Temple and Schur bounds for Fe₃Cr as a centred triangle

Site 1 is Cr³⁺ (s = 3/2); sites 2, 3, 4 are Fe³⁺ (s = 5/2). H = Σ J Sᵢ·Sⱼ over 6 bonds (model values, cm⁻¹):
J = 30 on 2–3, 2–4
J = 26 on 3–4
J = 11 on 1–2
J = 10 on 1–3, 1–4
Bound E(S), the lowest energy of total spin S, and find the ground state's spin.

Bounds are rounded outwards (lower ones down, upper ones up), and the squared elements w and the terms of Schur's sum are rounded up. Errors and differences come from the printed numbers.

With S(…) summing spins, H is H₀ = 26 S₃·S₄ + 30 S₂·S(3,4) + 10 S₁·S(2,3,4) plus V = S₁·S₂. If S(3,4) and S(2,3,4) have spins a and b, H₀ has Kambe's levels ε = −2 a(a+1) + 10 b(b+1) + 5 S(S+1) − 377.5. Also S₁·S₂ ≥ −(3/2)×(5/2 + 1) = −5.25.

By Weyl, a sector's nth level is at least its nth ε − 5.25; ρ is this bound for n = 2. Its first Kambe state has ⟨H⟩ = η ≥ E, where each bond of V adds J × projection factors × the dot product of the groups it joins. V's squared elements w to other states follow from 6j symbols, and only nonzero ones are listed. Temple gives E ≥ η − Σw/(ρ − η) if η < ρ. The Schur complement gives E ≥ L if L < ρ and Σ w/(ε − 5.25 − L) ≤ η − L.

S = 1, 12 multiplets: (a, b) = (3, 1/2) at ε = −384, (2, 1/2) at −372, (4, 3/2) at −370, (3, 3/2) at −354, …
  η = −384 + 1×(−5/3)×(−5/4) = −4583/12, between −381.9167 and −381.9166, and ρ = −377.25.
  To (3, 3/2) at −354: w < 5.556
  Temple: E ≥ −381.9167 − 5.556/4.6666 ≥ −383.108.
  Schur: L = −382.16 works, as 5.556/22.91 ≤ 0.2426 ≤ 0.2433.

S = 0, 4 multiplets: (a, b) = (4, 3/2) at ε = −380, (3, 3/2) at −364, (2, 3/2) at −352, (1, 3/2) at −344.
  η = −380 + 1×(−1)×(−15/4) = −376.25, and ρ = −369.25.
  Every w vanishes, so E = η.

Diagonalization certifies −382.115861 ≤ E(1) ≤ −382.115860. Errors from that upper end, relative to η − E ≈ −381.9166 + 382.11586 = 0.19926, with Schur and Ritz keeping the lowest Kambe states exactly:
  Weyl: ≥ −389.25 (3580%)
  Temple: ≥ −383.108 (498%)
  1 to 3 states: ≥ −382.16 (22%), ≤ −381.9166 (100%)
  5 states: ≥ −382.115876 (<0.01%), ≤ −382.11556 (0.15%)

For other spins Weyl gives E(2) ≥ −369.25 from (3, 1/2), E(3) ≥ −325.25 from (4, 3/2), E(4) ≥ −255.25 from (5, 5/2), and no less for the rest. So S = 1 is lowest, by between −376.25 + 382.11586 = 5.86586 and −376.25 + 382.115861 = 5.865861 cm⁻¹.